Energy bounds for the spin-½ XXZ chain with nickel-mean bonds

An infinite chain has spins Sₙ of length ½ (ħ = 1). A bond of type A adds SˣₙSˣₙ₊₁ + SʸₙSʸₙ₊₁ + 0.5 SᶻₙSᶻₙ₊₁ to H, and one of type B adds 0.75 (SˣₙSˣₙ₊₁ + SʸₙSʸₙ₊₁) + 0.375 SᶻₙSᶻₙ₊₁. The letters are those of the infinite word that A → ABBB, B → A generates. Bound the ground-state energy per site, e.

Bounds are rounded outwards (lower ones down, upper ones up). Gaps come from the printed bounds.

The word begins ABBBAAAABBBABBBABBBABBBA. The letter counts transform by [[1, 1], [3, 0]], with leading eigenvalue (1 + √13)/2, so A and B have frequencies (−1 + √13)/6 and (7 − √13)/6. Counting longer words in the substituted ones gives theirs likewise. Share each term equally among the windows of three spins that hold it. H is the sum of the windows' operators, so e is at least the mean of their lowest levels.

bonds | frequency | operator | lowest level
AA | (−5 + 2√13)/9 | 0.5 (Sˣ₁Sˣ₂ + Sʸ₁Sʸ₂) + 0.25 Sᶻ₁Sᶻ₂ + 0.5 (Sˣ₂Sˣ₃ + Sʸ₂Sʸ₃) + 0.25 Sᶻ₂Sᶻ₃ | −(1 + √33)/16 ≈ −0.4215
AB | (7 − √13)/18 | 0.5 (Sˣ₁Sˣ₂ + Sʸ₁Sʸ₂) + 0.25 Sᶻ₁Sᶻ₂ + 0.375 (Sˣ₂Sˣ₃ + Sʸ₂Sʸ₃) + 0.1875 Sᶻ₂Sᶻ₃ | −0.3740
BA | (7 − √13)/18 | 0.375 (Sˣ₁Sˣ₂ + Sʸ₁Sʸ₂) + 0.1875 Sᶻ₁Sᶻ₂ + 0.5 (Sˣ₂Sˣ₃ + Sʸ₂Sʸ₃) + 0.25 Sᶻ₂Sᶻ₃ | −0.3740
BB | (7 − √13)/9 | 0.375 (Sˣ₁Sˣ₂ + Sʸ₁Sʸ₂) + 0.1875 Sᶻ₁Sᶻ₂ + 0.375 (Sˣ₂Sˣ₃ + Sʸ₂Sʸ₃) + 0.1875 Sᶻ₂Sᶻ₃ | −(3 + 3√33)/64 ≈ −0.3162

So e ≥ −0.3639.

From above, cut the chain into blocks in symmetrized ground states, so that cut bonds average to zero. For example, open blocks have ground energies −0.625 for A, −0.469 for B, −1.356 for AAA, −1.216 for AAB, −1.161 for ABB, −1.082 for BAB and −1.017 for BBB. Optimized cuts give e ≤ −0.271 for blocks of up to 2 spins, −0.295 for 4, −0.304 for 6, −0.309 for 8, −0.312 for 10, −0.314 for 12 and −0.316 for 14. With up to six, the main blocks are BBABB (31% of the spins), BAAAA (18%) and AAAAB (18%). After 8 substitutions A and B become blocks of 1159 and 508 spins that tile the chain with the frequencies of A and B. On them, matrix-product states of bond dimension 16 have energies of at most −376.04 and −164.31, so the mean energy over the mean length gives e ≤ −0.324.

In the optimized lower bounds below, each window may pass to the next any operator on their common spins, which can beat the shares printed above. A gap is the distance to −0.324, as a fraction of |e| ≈ 0.324.

spins | words | equal shares | gap | optimized | gap | time
3 | 4 | −0.3639 | 12% | −0.3639 | 12% | 0.1 s
4 | 7 | −0.389 | 20% | −0.363 | 12% | 0.5 s
5 | 9 | −0.351 | 8.3% | −0.341 | 5.2% | 1 s
6 | 10 | −0.362 | 12% | −0.340 | 4.9% | 2 s

Hence −0.340 ≤ e ≤ −0.324. The lower bound comes from the optimized windows of six spins in this table, by a separate certificate that is not printed.